Do 3pσ and 3dσ cross in BHe⁶⁺?

An electron in ℝ³ has H = −½Δ − 5/r_A − 2/r_B in atomic units, with A and B fixed R apart. In ξ = (r_A+r_B)/R and η = (r_B−r_A)/R, the level 3pσ has axial angular momentum m = 0, one node in ξ and one node in η, and 3dσ has m = 0, no node in ξ and 2 nodes in η (the names are those of the united atom). Are their energies E(R) ever equal?

Bounds are rounded outwards (lower ones down, upper ones up). The column "apart by at least" and the percentage come from the printed bounds.

3pσ starts from charge 7's 3p as −49/18 − (196/81)R². 2sσ and 3pσ never cross, so at large R they end at −25/8 (n = 2 on A) and −25/18 (n = 3 on A), 3pσ with parabolic numbers n₁ = 1, n₂ = 1. There it is about −25/18 − 2/R.
3dσ starts from charge 7's 3d as −49/18 − (28/81)R². 1sσ, 2pσ and 3dσ never cross, so at large R they end at −25/2 (n = 1 on A), −25/8 (n = 2 on A) and −2 (n = 1 on B), 3dσ with parabolic numbers n₁ = 0, n₂ = 0. There it is about −2 − 5/R.
These series put 3pσ lower at small R and 3dσ lower at large R.

With E = −2p²/R², 2r_Ar_B(H−E) is the sum of X = −∂(ξ²−1)∂ + p²(ξ²−1) − 7Rξ on ξ > 1 and Y = −∂(1−η²)∂ + p²(1−η²) − 3Rη on |η| < 1. 3pσ pairs X's second eigenvalue α with Y's second β, and 3dσ the lowest with the third. As α + β grows with p and vanishes at the level, a level is above a trial energy exactly when its α + β > 0 there. On Laguerre and Legendre series, X and Y are diagonal plus a sum of squares. Dropping the squares beyond a cut gives exact floors under α and β, and zeroing the coefficients beyond it gives ceilings.
At R = 0.5 and p = 0.6, 3pσ has α ≤ −2.49 and β ≤ 2.36, so α + β ≤ −0.13; 3dσ has α ≥ −6.1 and β ≥ 6.2, so α + β ≥ 0.1. So 3pσ < −2(0.6/0.5)² < 3dσ.
At R = 0.9 and p = 1.1, 3pσ has α ≥ −2.8 and β ≥ 3.1, so α + β ≥ 0.3; 3dσ has α ≤ −6.98 and β ≤ 6.74, so α + β ≤ −0.24. So 3dσ < −2(1.1/0.9)² < 3pσ.
Hence they cross between 0.5 and 0.9. At 0.9, cuts at N Laguerre and L Legendre terms give:
N | L | 3dσ | 3pσ | apart by at least | time
3 | 4 | [−3.41, −3.10] | [−2.86, −2.83] | 0.24 | 5 ms
3 | 6 | [−3.122, −3.120] | [−2.834, −2.833] | 0.286 | 5 ms

Bisecting [0.5, 0.9], with cuts that enclose each level to 1/30 of their difference before rounding:
R | 3pσ | 3dσ | lower | N, L (each the larger of the two levels')
0.7 | [−2.930, −2.929] | [−2.944, −2.942] | 3dσ | 4, 6
0.6 | [−2.962, −2.960] | [−2.878, −2.875] | 3pσ | 3, 5
0.65 | [−2.948, −2.947] | [−2.908, −2.907] | 3pσ | 3, 6
0.68 | [−2.9375, −2.9372] | [−2.9284, −2.9282] | 3pσ | 4, 6
0.69 | [−2.9336, −2.9335] | [−2.9356, −2.9355] | 3dσ | 4, 7
0.685 | [−2.9355, −2.9353] | [−2.9320, −2.9318] | 3pσ | 4, 6
0.688 | [−2.93429, −2.93427] | [−2.93408, −2.93406] | 3pσ | 5, 7
A crossing lies in [0.688, 0.69], a range of 0.29%. The product RE falls as R grows, by the virial theorem, so the energy there is between 0.69×(−2.9336)/0.688 ≥ −2.943 and 0.688×(−2.9342)/0.69 ≤ −2.925, using long cuts for 3pσ's floor at 0.69 and its ceiling at 0.688.

There, uncertified, 3pσ has kinetic energy 2.68, ⟨ξ⟩ = 2.44 and ⟨η⟩ = −0.26 in its eigenfunctions of X and Y, and 3dσ has 3.44, 2.79 and −0.09, so the slopes differ by 0.76/0.688 ≈ 1.1. Both have m = 0, yet the non-crossing rule fails, because α is a further conserved quantity: about −2.66 for 3pσ and −6.43 for 3dσ.

Since RE falls, on a stretch [x, y] the difference 3pσ − 3dσ is at least (y × 3pσ's floor at y − x × 3dσ's ceiling at x)/y:
on [1.2, 1.5], (1.2×3.4 − 1.5×2.6)/1.5 ≥ 0.120;
on [1.05, 1.2], (1.05×3.27 − 1.2×2.67)/1.2 ≥ 0.191;
on [0.95, 1.05], (0.95×3.17 − 1.05×2.75)/1.05 ≥ 0.118;
on [0.9, 0.95], (0.9×3.12 − 0.95×2.81)/0.95 ≥ 0.145.
That excludes a crossing from 0.9 to 1.5.